Quantum bond vibrations in a C₁₄H₁₂ skeleton with one five-membered ring and one eight-membered ring

In a Su–Schrieffer–Heeger model without Coulomb terms, 14 π electrons in all, each of spin ½, move on 14 carbon atoms, bonded along 1–2–3–4–5–6–7–8–9–10–11–12–5, 2–6, 9–13–14. The one-electron matrix h has −t on each of the 15 bonds, and each t is the coordinate of its own untruncated oscillator, with the potential (t − 1)²/κ and the quantum ω. In units of an unstrained bond's hopping, κ = 0.5 and ω = 0.2. Enclose the ground energy E, counted from the free oscillators' zero-point energy.

Bounds are rounded outwards (lower ones down, upper ones up), and both terms of a bond's energy are rounded so as to lower it. The tables' gaps come from the printed numbers.

At t = 1, det(x + h) = x²(x − 1)(x + 1)(x¹⁰ − 14x⁸ + 71x⁶ − 2x⁵ − 158x⁴ + 12x³ + 144x² − 16x − 34). The occupied Hückel levels are −2.370, −1.978, −1.543, −1.214, −1.000, −0.728, 0, which give −17.666. A Lewis structure that doubles 1–2, 3–4, 5–12, 6–7, 8–9, 10–11, 13–14, at t = 1.5, gives E ≤ −7·2.5 = −17.5.

At any geometry the electrons' energy is at least −tr|X|, with X = h − μ, and tr|X| ≤ tr(A + XA⁻¹X)/2 for every matrix A > 0. That is quadratic in the t's, so H lies above a set of softened harmonic oscillators. For μ = 0 and a diagonal A, each atom adds −A/2. A bond gains −ct², with c the mean of 1/A on its two atoms, and its ground energy is −c/(1 − κc) + (ω/2)(√(1 − κc) − 1).
A = 2, as in McClelland's bound, gives E ≥ −14·1 − 15(0.6667 + 0.0134) = −24.2015. Better, take A = 1.4 on the two atoms with one bond, 1.9 on the eight atoms with two bonds and 2.3 on the four atoms with three bonds:
one bond of type 1–2: c = 165/266, 1 − κc = 367/532, energy −0.8992 − 0.017
one bond of type 1–3: c = 185/322, 1 − κc = 459/644, energy −0.8062 − 0.0156
four bonds of type 2–2: c = 10/19, 1 − κc = 14/19, energy −0.7143 − 0.0142
seven bonds of type 2–3: c = 210/437, 1 − κc = 332/437, energy −0.6326 − 0.0129
two bonds of type 3–3: c = 10/23, 1 − κc = 18/23, energy −0.5556 − 0.0116
So E ≥ −(2·1.4 + 8·1.9 + 4·2.3)/2 − 1·0.9162 − 1·0.8218 − 4·0.7285 − 7·0.6455 − 2·0.5672 = −23.9049.

From above, relaxing the bonds to t = 1 + κp, with p the bond order, moves the levels to −3.01, −2.54, −1.99, −1.65, −1.33, −1.05, −0.20, at an elastic cost of 2.979. From the unrounded levels, that determinant gives E ≤ −20.575, and mixing in states with one phonon and one electron–hole pair gives E ≤ −20.649 (20 ms). The unrounded levels' HOMO–LUMO gap goes from 0 to 0.354. The tables give upper minus lower bound relative to the upper bound's gain over Hückel, here 2.983. The choice A = |X|, with μ at the Fermi level, makes the inequality exact at one geometry. At the relaxed one its diagonal is 1.14, 2.09, 1.62, 1.71, 1.93, 1.85, 1.67, 1.62, 1.95, 1.58, 1.69, 1.61, 1.80, 1.32. The first two rows are worked above, and the last bound is a separate certificate with a full matrix A.
A | E ≥ | gap
a number | −24.2015 | 119%
by number of bonds | −23.9049 | 109%
|X| with every t ≈ 1.29 | no bound: A is singular | undefined
|X| at the relaxed geometry | no bound: the oscillators are unstable | undefined
optimized (10 ms) | −21.133 | 16%

The optimized A leaves frequencies of 0.44, 0.51, 0.54, 0.59, 0.66, 0.67, 0.68, 0.71, 0.75, 0.81, 0.83, 0.84, 0.86, 0.87, 0.88 times ω. Against the determinant it loses 0.558, 22% of that in the potential's minimum and 78% in zero-point energy, while the phonon admixture gains 0.074. Uncertified:
bonds | relaxed t | mean t in the lower bound
1–2, 3–4 | 1.40 | 1.39
2–3, 9–13 | 1.20 | 1.21
2–6 | 1.20 | 1.20
4–5 | 1.23 | 1.24
5–6 | 1.36 | 1.24
5–12 | 1.16 | 1.27
6–7 | 1.17 | 1.28
7–8 | 1.44 | 1.33
8–9 | 1.15 | 1.26
9–10 | 1.40 | 1.28
10–11 | 1.19 | 1.30
11–12 | 1.43 | 1.32
13–14 | 1.45 | 1.44

one change | range of relaxed t | E ≥, relaxed A | E ≥, optimized A | E ≤ | gap
ω = 0.03 | as above | unstable | −20.708 | −20.587 | 4.1%
ω = 0.3 | as above | unstable | −21.340 | −20.680 | 22%
ω = 0.5 | as above | unstable | −21.707 | −20.736 | 32%
ω = 1 | as above | unstable | −22.501 | −20.845 | 52%
κ = 0.1 | 1.03 to 1.09 | unstable | −18.469 | −18.255 | 36%
κ = 0.2 | 1.07 to 1.18 | unstable | −19.155 | −18.848 | 26%
κ = 0.3 | 1.10 to 1.27 | unstable | −19.823 | −19.445 | 21%
κ = 1.2 | 1.31 to 2.13 | unstable | −25.673 | −24.983 | 9.4%
κ = 1.5 | 1.36 to 2.43 | unstable | −27.636 | −26.893 | 8.1%